Stretching zero-point energy of cis-2,3-dimethyloxirane

Consider the 8 bonds to hydrogen of cis-2,3-dimethyloxirane (SMILES C[C@@H]1O[C@@H]1C), leaving out all other motion: 1 and 2 are C–H (1.102 Å, a = 1.94 Å⁻¹); 3 and 4 are C–H (1.103 Å, a = 1.93 Å⁻¹); 5 and 6 are C–H (1.099 Å, a = 1.92 Å⁻¹); 7 and 8 are C–H (1.102 Å, a = 1.97 Å⁻¹). With Δrᵢ a bond's extension and aᵢ its Morse parameter, let xᵢ = aᵢΔrᵢ ∈ ℝ, pᵢ = −i∂/∂xᵢ and yᵢ = 1 − exp(−xᵢ). Wilson's kinetic matrix and B3LYP/def2-SVP force constants, rounded and without couplings under 0.4%, give symmetric matrices g and f. In cm⁻¹, H = p·gp + y·fy, with

p·gp = 68.2(p₁² + p₂²) + 67.5(p₃² + p₄²) + 66.8(p₅² + p₆²) + 70.4(p₇² + p₈²) − 3.2(p₁p₃ + p₁p₅ + p₂p₄ + p₂p₆) − 3.3(p₃p₅ + p₄p₆),
y·fy = 35200(y₁² + y₂²) + 35500(y₃² + y₄²) + 36800(y₅² + y₆²) + 33700(y₇² + y₈²) + 370(y₁y₃ + y₂y₄) + 330(y₁y₅ + y₂y₆) + 310y₅y₆.

Bound its lowest eigenvalue E. All claims are about this model, not about experiment.

Bounds, including any figure marked "at least", are rounded outwards (lower ones down, upper ones up); within lower bounds, ε and d·η/2 are rounded up, and the bonds' energies down. The percentages below come from the printed numbers.

Uncoupled, each bond would be a Morse oscillator with energy √(gᵢᵢfᵢᵢ) − gᵢᵢ/4, in all 2·1532.3499 + 2·1531.1076 + 2·1551.1775 + 2·1522.6857 = 12274.6414. Since |2gᵢⱼpᵢpⱼ| ≤ ε(gᵢᵢpᵢ² + gⱼⱼpⱼ²) for ε = |gᵢⱼ|/√(gᵢᵢgⱼⱼ), and likewise for f, paying for the cross terms leaves the shares (0.952, 0.952, 0.951, 0.951, 0.951, 0.951, 1, 1) of the gᵢᵢ and (0.989, 0.989, 0.994, 0.994, 0.99, 0.99, 1, 1) of the fᵢᵢ. So E ≥ 2·1487.18 + 2·1488.99 + 2·1505.43 + 2·1522.68 = 12008.56, and with one quantum in bond 1 the next level is at least 14885.55.

Completing a square with any vector field F(x) gives p·gp ≥ div F − F·g⁻¹F. Take F = N(y − η) for a matrix N with diagonal d, so that div F = Σdᵢ(1 − yᵢ), and put η = f⁻¹d/2. What remains is a quadratic form, and

E ≥ tr N − d·η/2 whenever f − Nᵀg⁻¹N ⪰ 0.

For N = diag(1519.7, 1519.7, 1514, 1514, 1530, 1530, 1540.2, 1540.2) that matrix has the pivots 1300, 1300, 1190, 1190, 159, 7.24, 3.75, 3.75, and E ≥ 12207.8 − 131.33. The choice N = √(gf) makes the matrix vanish. Its trace is half the sum of the harmonic frequencies 3041.0, 3043.7, 3080.6, 3080.6, 3125.0, 3125.1, 3156.2, 3166.5, which before their rounding is at least 12409.328. It has d = (1549.08, 1549.08, 1547.70, 1547.70, 1567.60, 1567.60, 1540.29, 1540.29) and η = (0.0218, 0.0218, 0.0217, 0.0217, 0.0211, 0.0211, 0.0229, 0.0229), whose unrounded values give d·η/2 ≤ 135.614.

From above, take the product of exp(−bᵢ(1 − mᵢ)xᵢ + bᵢyᵢ), with b = (22.72, 22.72, 22.93, 22.93, 23.47, 23.47, 21.88, 21.88) and means ⟨y⟩ = m = (0.0218, 0.0218, 0.0217, 0.0217, 0.0211, 0.0211, 0.0229, 0.0229). Its energy is 6069.71 (kinetic) + 6069.94 (variances) + 135.79 (m·fm). Ritz's method multiplies it by polynomials in y. Each distance below is to the best opposite bound, 12273.727929 or 12273.727932, relative to the anharmonic correction 135.614.

method | bound | distance | time
N diagonal | ≥ 12076.47 | 145% | 40 ms
N on bonds that meet (20 entries) | ≥ 12267.2 | 4.8% | 40 ms
N full (64 entries) | ≥ 12273.714 | 0.010% | 20 ms
degree 0 (1 function) | ≤ 12275.5 | 1.3% | 40 ms
degree 2 (45 functions) | ≤ 12273.754 | 0.019% | 40 ms
degree 4 (495 functions) | ≤ 12273.727977 | 3.5×10⁻⁵% | 70 ms
degree 6 (3003 functions) | ≤ 12273.727932 | 2.2×10⁻⁶% | 100 ms

Temple's inequality, with the variance 0.002712 at degree 6 and the next level's bound 14885.55, gives E ≥ 12273.727929. That beats the full N. So 12273.727929 ≤ E ≤ 12273.727932 for cis-2,3-dimethyloxirane, and the uncoupled value is too high by at least 0.91.

Forcing some entries of N to zero, and maximizing its trace again, shows what the 5 kinds of pair with the largest |NᵢⱼNⱼᵢ| are worth; the loss is the fall in the lower bound. Couplings are relative to the geometric mean of the diagonal, and the correlation of the y's is the Ritz state's.

pairs | bonds | in g | in f | correlation | loss
(3,5) (4,6) | C–H, C–H | −0.025 | 0 | −0.012 | 75
(1,5) (2,6) | C–H, C–H | −0.024 | 0.005 | −0.014 | 59
(1,3) (2,4) | C–H, C–H | −0.024 | 0.005 | −0.014 | 56
(5,6) | C–H, C–H | 0 | 0.004 | −0.002 | 6.1
(3,6) (4,5) | C–H, C–H | 0 | 0 | 1×10⁻⁵ | <0.3

For other masses, recalculate the full N, and the Ritz value at degree 6 with b and m adapted to the new g. A deuteron on bond 1 makes g₁₁ = 36.75 and 11869.179 ≤ E ≤ 11869.194. A deuteron on bond 3 makes g₃₃ = 36.37 and 11869.476 ≤ E ≤ 11869.491. A deuteron on bond 5 makes g₅₅ = 35.99 and 11864.028 ≤ E ≤ 11864.043. A deuteron on bond 7 makes g₇₇ = 37.97 and 11872.726 ≤ E ≤ 11872.739. In this model deuterium therefore prefers bond 5 (C–H), by at least 5.1 cm⁻¹.

Gaps and ratios use the printed bounds unless stated. Intermediate decimals and uncertified values are each rounded from full precision. The final lower bound is from Temple's inequality.